From D towards DQG, one inequality at a time: quintet CrCl₂, (10e, 8o)

The model geometry, chosen for the quintet, is linear, with these bond lengths in Å: each Cr–Cl 2.18. H is the Coulomb Hamiltonian of 10 electrons in the 8 natural orbitals of a ⁵Ag CASSCF/cc-pVDZ solution, with 24 inner orbitals (7 ag, 1 b₂g, 1 b₃g, 7 b₁u, 4 b₂u, 4 b₃u) kept full. This finite model is defined by its integrals in double precision, and its lower bounds say nothing about the continuum.

Orbitals (D2h labels; main atomic weights):
1 (b₂g), 2 (b₃g): π(Cr–Cl); Cl 3p 96%
3 (ag): σ(Cr–Cl); Cl 3p 85%, Cr 3d 9%
4 (b₂g), 5 (b₃g): Cr 3dπ
6 (ag), 7 (b₁g): Cr 3dδ
8 (ag): σ*(Cr–Cl); Cr 3d 46%, Cr 4s 18%, non-valence 20%

The determinant Φ with occupations |22211110⟩ and unpaired spins up lies at −1962.5057 hartree. E is H's lowest quintet eigenvalue, in millihartree (mEh) from there, and −E will be called the correlation energy. Starting from the D lower bound, how much does each short violated inequality of type Q or G buy?

Energy bounds are rounded outwards (lower ones down, upper ones up). The gaps and percentages that follow come from the printed numbers.

⟨H⟩ is linear in the one- and two-electron density matrices (the moments), so its minimum under conditions that every state obeys is a lower bound, here certified in interval arithmetic. The minimizing moments are called the optimum. With annihilators a, occupations n = a†a and their total N, ⟨B†B⟩ ≥ 0 for any linear combination B of monomials aa (D), a†a† (Q) or a†a (G). With S_z = S = 2, the sum rules are ⟨X(N↑ − 7)⟩ = ⟨X(N↓ − 3)⟩ = ⟨XS₊⟩ = 0 for X = 1 or a†a.

Full CI (111 ⁵Ag functions) gives a state Ψ with the leading weights |22211110⟩ 0.994, |22111111⟩ 0.0024, |22011112⟩ 0.0018, |12121111⟩ 0.00059, |21112111⟩ 0.00059 and occupations 1.999, 1.999, 1.993, 1.001, 1.001, 1.000, 1.000, 0.007. Ψ proves E ≤ −5.8121 and is numerically exact, so a lower bound's gap to that is its own slack. D gives E ≥ −5038.9, a gap of 86597% of the correlation energy, and DQG gives E ≥ −5.8170 (0.084%, in 0.8 s). Each step below finds a few monomials that expose a violation in the last optimum, imposes the condition on all their combinations (a small block of its matrix), and minimizes again. Progress is given as a share of the way from D to DQG. Moments are uncertified, and those of the D optimum include the occupations 2.249, 2.247, 0.460, 2.231, 2.233, 0.260, 0.260, 0.060.

Step 1. The optimum violates G on orbitals 1 [π(Cr–Cl)] and 5 [Cr 3dπ]. For B = a†₁↑a₅↑, B†B = (1−n₁↑)n₅↑ = n₅↑ − n₁↑n₅↑ has the rounded mean 0.000 in Ψ, but −3.576 in that optimum. Then E ≥ −5038.9, with no visible gain.

Step 2. The optimum violates G on orbitals 2 [π(Cr–Cl)] and 5 [Cr 3dπ]. For B = a†₂↑a₅↑, B†B = (1−n₂↑)n₅↑ = n₅↑ − n₂↑n₅↑ has the rounded mean 0.000 in Ψ, but −6.240 in that optimum. Then E ≥ −5035.7, up by 3.2, and 0.1% of the way.

Step 3. The optimum violates G on orbitals 2 [π(Cr–Cl)] and 4 [Cr 3dπ]. For B = a†₄↑a₂↑, B†B = n₂↑(1−n₄↑) = n₂↑ − n₂↑n₄↑ has the rounded mean 0.000 in Ψ, but −14.500 in that optimum. Then E ≥ −5018.0, up by 17.7, and 0.4% of the way.

Step 4. The optimum violates G on orbitals 1 [π(Cr–Cl)] and 4 [Cr 3dπ]. For B = a†₁↑a₄↑, B†B = (1−n₁↑)n₄↑ = n₄↑ − n₁↑n₄↑ has the rounded mean 0.000 in Ψ, but −12.866 in that optimum. Then E ≥ −5006.6, up by 11.4, and 0.6% of the way.

Step 5. The optimum violates G on orbitals 2 [π(Cr–Cl)] and 6 [Cr 3dδ]. For B = a†₂↑a₆↑, B†B = (1−n₂↑)n₆↑ = n₆↑ − n₂↑n₆↑ has the rounded mean 0.000 in Ψ, but −7.268 in that optimum. Then E ≥ −5005.1, up by 1.5, and 0.7% of the way.

Step 6. The optimum violates G on orbitals 2 [π(Cr–Cl)] and 7 [Cr 3dδ]. For B = a†₂↑a₇↑, B†B = (1−n₂↑)n₇↑ = n₇↑ − n₂↑n₇↑ has the rounded mean 0.000 in Ψ, but −7.518 in that optimum. Then E ≥ −5001.3, up by 3.8, and 0.7% of the way.

Step 7. The optimum violates G on orbitals 1 [π(Cr–Cl)] and 7 [Cr 3dδ]. For B = a†₁↑a₇↑, B†B = (1−n₁↑)n₇↑ = n₇↑ − n₁↑n₇↑ has the rounded mean 0.000 in Ψ, but −5.794 in that optimum. Then E ≥ −4995.3, up by 6.0, and 0.9% of the way.

Step 8. The optimum violates G on orbitals 1 [π(Cr–Cl)] and 6 [Cr 3dδ]. For B = a†₆↑a₁↑, B†B = n₁↑(1−n₆↑) = n₁↑ − n₁↑n₆↑ has the rounded mean 0.000 in Ψ, but −11.264 in that optimum. Then E ≥ −4954.2, up by 41.1, and 1.7% of the way.

Step 9. The optimum violates G on orbitals 3 [σ(Cr–Cl)] and 7 [Cr 3dδ]. For B = a†₇↑a₃↑, B†B = n₃↑(1−n₇↑) = n₃↑ − n₃↑n₇↑ has the rounded mean 0.000 in Ψ, but −4.951 in that optimum. Then E ≥ −4945.7, up by 8.5, and 1.9% of the way.

Step 10. The optimum violates G on orbitals 3 [σ(Cr–Cl)] and 6 [Cr 3dδ]. For B = a†₃↑a₆↑, B†B = (1−n₃↑)n₆↑ = n₆↑ − n₃↑n₆↑ has the mean 0.003 in Ψ, but −3.895 in that optimum. Then E ≥ −4931.7, up by 14.0, and 2.1% of the way.

Some later steps, taken in the same way:
step | type | the block's lowest eigenvalue | E ≥ | of the way | gap over −E
15 | G | −2.7 | −4105.6 | 19% | 70539%
20 | G | −2.3 | −3937.3 | 22% | 67643%
30 | G | −1.6 | −3018.0 | 40% | 51826%
40 | G | −1.4 | −2572.1 | 49% | 44154%

At step 10, withdrawing the block of step 1, 2, 3, 4, 5, 6, 7, 8, 9 or 10 would cost 96.2, 90.5, 94.8, 81.1, 70.7, 71.0, 68.2, 63.3, 20.7 or 14.0 mEh. After step 40, the whole matrices still have an eigenvalue of −1.4 in Q and −4.9 in G.